Two equal rooms joined by one door

The hard box 0 < x < 12, 0 < y < 3 has a thin hard wall at x = 6, open for 0 < y < 1. Bound the lowest levels of the continuum −∇².

Bounds, including those on the lowest level's shift, are rounded outwards (lower ones down, upper ones up). Gaps and the shift come from the printed numbers.

Without the wall, the first levels are 17π²/144 = 1.165 and 5π²/36 = 1.3707784. With the door shut, the first is 5π²/36 = 1.3707784. At energy E, the mode sin qy with q = mπ/3 has κ = √(q² − E), and with unit value at the wall and zero at both ends, its slope drops there by D = 2κ coth 6κ.

Weinstein's method lowers the levels by relaxing ψ = 0 on the wall to the single condition ∫gψ dy = 0. Take g = 12 on (1, 1.25) and 5 on (1.25, 3), so that G = ∫g sin qy dy = [12 cos(q) − 7 cos(5q/4) − 5 cos(3q)]/q. At E = 1.36:

m | κ | D | G | G²/D ≤
1 | 0.513203i | −16.434 | 8.7741 | −4.684
2 | 1.7397 | 3.479 | −2.3576 | 1.598
3 | 2.917 | 5.834 | −0.653 | 0.074
4 | 4.023 | 8.046 | −3.462 | 1.490
5 | 5.104 | 10.21 | 0.809 | 0.065
6 | 6.174 | 12.35 | 1.114 | 0.101
7 | 7.237 | 14.47 | 2.423 | 0.406
8 | 8.296 | 16.59 | −0.895 | 0.049
9 | 9.352 | 18.70 | −1.268 | 0.086
10 | 10.407 | 20.81 | −1.629 | 0.128

The later terms add at most 0.298, for a total of at most −0.389. A negative total means that the constraint removes the one level below E, so λ₁ ≥ 1.36. From above, let ψ solve −∇²ψ = Eψ in each room. Across the door it is piecewise linear, with 0 at the ends and 1 at 0.5. Its transform is F = [4 sin(q/2) − 2 sin(q)]/q². At E = 1.37:

m | κ | D | F | F²D ≤
1 | 0.522855i | −234.3 | 0.2443 | −13.98
2 | 1.737 | 3.474 | 0.395 | 0.55
3 | 2.9154 | 5.831 | 0.405 | 0.96
4 | 4.022 | 8.044 | 0.296 | 0.71
5 | 5.103 | 10.21 | 0.136 | 0.19
7 | 7.236 | 14.47 | −0.069 | 0.07
8 | 8.295 | 16.59 | −0.074 | 0.10
9 | 9.352 | 18.70 | −0.045 | 0.04
10 | 10.406 | 20.81 | −0.016 | 0.01
11 | 11.46 | 22.92 | −0.002 | 0.01

The modes that the table skips have F = 0. The later terms add at most 0.06, for a total of at most −11.28. This has the sign of ∫|∇ψ|² − Eψ², so λ₁ ≤ 1.37. With several functions of each kind the sums become matrices, whose negative eigenvalues count the levels. The first row below starts afresh, with a constant g on each piece of wall and a single hat function in each door, and later rows subdivide these, most finely near the wall's tips. Levels that the first row already fixes to within 0.05% are left out.

functions g, ψ | λ₁ | λ₃ | λ₅ | λ₁'s gap/shift | time
1, 1 | 1.355 to 1.367 | 2.124 to 2.177 | 3.35 to 3.53 | 193% | 0.1 s
4, 2 | 1.3633 to 1.3655 | 2.161 to 2.171 | 3.483 to 3.507 | 35% | 0.2 s
7, 5 | 1.36430 to 1.36475 | 2.165 to 2.168 | 3.493 to 3.499 | 7.2% | 0.2 s
14, 12 | 1.364527 to 1.364565 | 2.166 to 2.167 | 3.495 to 3.497 | 0.61% | 0.2 s

The shift of λ₁ from the shut room is 0.006213 to 0.006252, and the table divides by the first. This shift is also the splitting from the lowest odd state, since that ignores the door.